Delsarte–Yudin bounds for 21 pure states on ℂP² with the dome-shaped repulsion max(0, 1 − (r/0.8)²)²

N = 21 pure states of a system with 3 levels act as classical particles. Unit vectors x and y have the distance r = √(1 − |⟨x,y⟩|²). The energy E sums max(0, 1 − (r/0.8)²)² over all 210 pairs, and E₀ is its minimum. Particles may coincide.

Bounds are rounded outwards (lower ones down, upper ones up). Gaps and the slack on the trial come from the printed bounds.

Write max(0, 1 − (r/0.8)²)² as f(t), with t = |⟨x,y⟩|². The zonal polynomials of ℂP² are P₁ = (3t − 1)/2, P₂ = (10t² − 8t + 1)/3, P₃ = (35t³ − 45t² + 15t − 1)/4, P₄ = (126t⁴ − 224t³ + 126t² − 24t + 1)/5, P₅ = (462t⁵ − 1050t⁴ + 840t³ − 280t² + 35t − 1)/6, … By the addition theorem, each structure factor S_k = 1 + (2/21) Σ_pairs P_k(t) is a sum of squares. For h = Σ c_k P_k,
E = 220.5 c₀ − 10.5 h(1) + Σ_pairs (f − h) + 10.5 Σ_(k≥1) c_k S_k,
so E₀ ≥ 220.5 c₀ − 10.5 h(1) if h ≤ f and c₁, c₂, … ≥ 0. Numerically f = 0.0683 + 0.336 P₁ + 0.459 P₂ + 0.204 P₃ − 0.0605 P₄ − 0.0400 P₅ + 0.0444 P₆ + … The negative P₄ term rules out h = f.

Linear programs find h, and interval arithmetic proves h ≤ f. The dual optimum (uncertified) gives a particle w partners at each contact point t, and its first negative S_k shows the least degree worth trying next. Up to degree 1 nothing beats h = 0 noticeably.
degree | t (w) with w ≥ 0.01 | f(t) | lower bound | next S_k ≤ −0.002 (k ≤ 20) | seconds
2 | 0 (5.6), 0.417 (14.4) | 0, 0.008 | 1.18 | S₃ = −0.51 | 0.05
3 | 0.036 (6.5), 0.425 (13.4), 1 (0.07) | 0, 0.01, 1 | 2.195 | – | 0.05

The best of 300 descents has, numerically, 5 kinds of site (8 + 4 + 4 + 4 + 1), with t from 0 to 0.530. Its S_k start 0.00058, 0.0078, 0.039, 2.3, 0.89, 0.49. Its verified energy gives 2.195 ≤ E₀ ≤ 2.802. Relative to the upper bound, the gap is 58% at degree 2 and 22% at 3.

A short certificate is exactly
h = 0.0575 + 0.307 P₁ + 0.435 P₂ + 0.2 P₃,
with h ≤ f proved on 10 subintervals. It has h(1) = 0.9995 against f(1) = 1, so E₀ ≥ 2.184. Its slack on the trial is 0.618. From unrounded values, the S_k supply 19.4% of that, including S₂ (5.8%) and S₃ (13.3%). The table shares out the rest, assigning the trial's pairs to the nearest local minimum of f − h.
t | P₁, P₂, P₃ | f | h | pairs | share of slack
0.036 | −0.446, 0.242, −0.129 | 0 | −0.0001 | 76 | 21.8%
0.426 | 0.139, −0.198, −0.018 | 0.0106 | 0.0106 | 134 | 58.8%
1 | 1, 1, 1 | 1.0000 | 0.9995 | 0 | 0%

The same h gives E₀ ≥ 0.02875N² − 0.49975N for every N.
N | lower | upper
19 | 0.883 | 1.510
20 | 1.505 | 2.144
21 | 2.184 | 2.802
22 | 2.920 | 3.671
23 | 3.714 | 4.656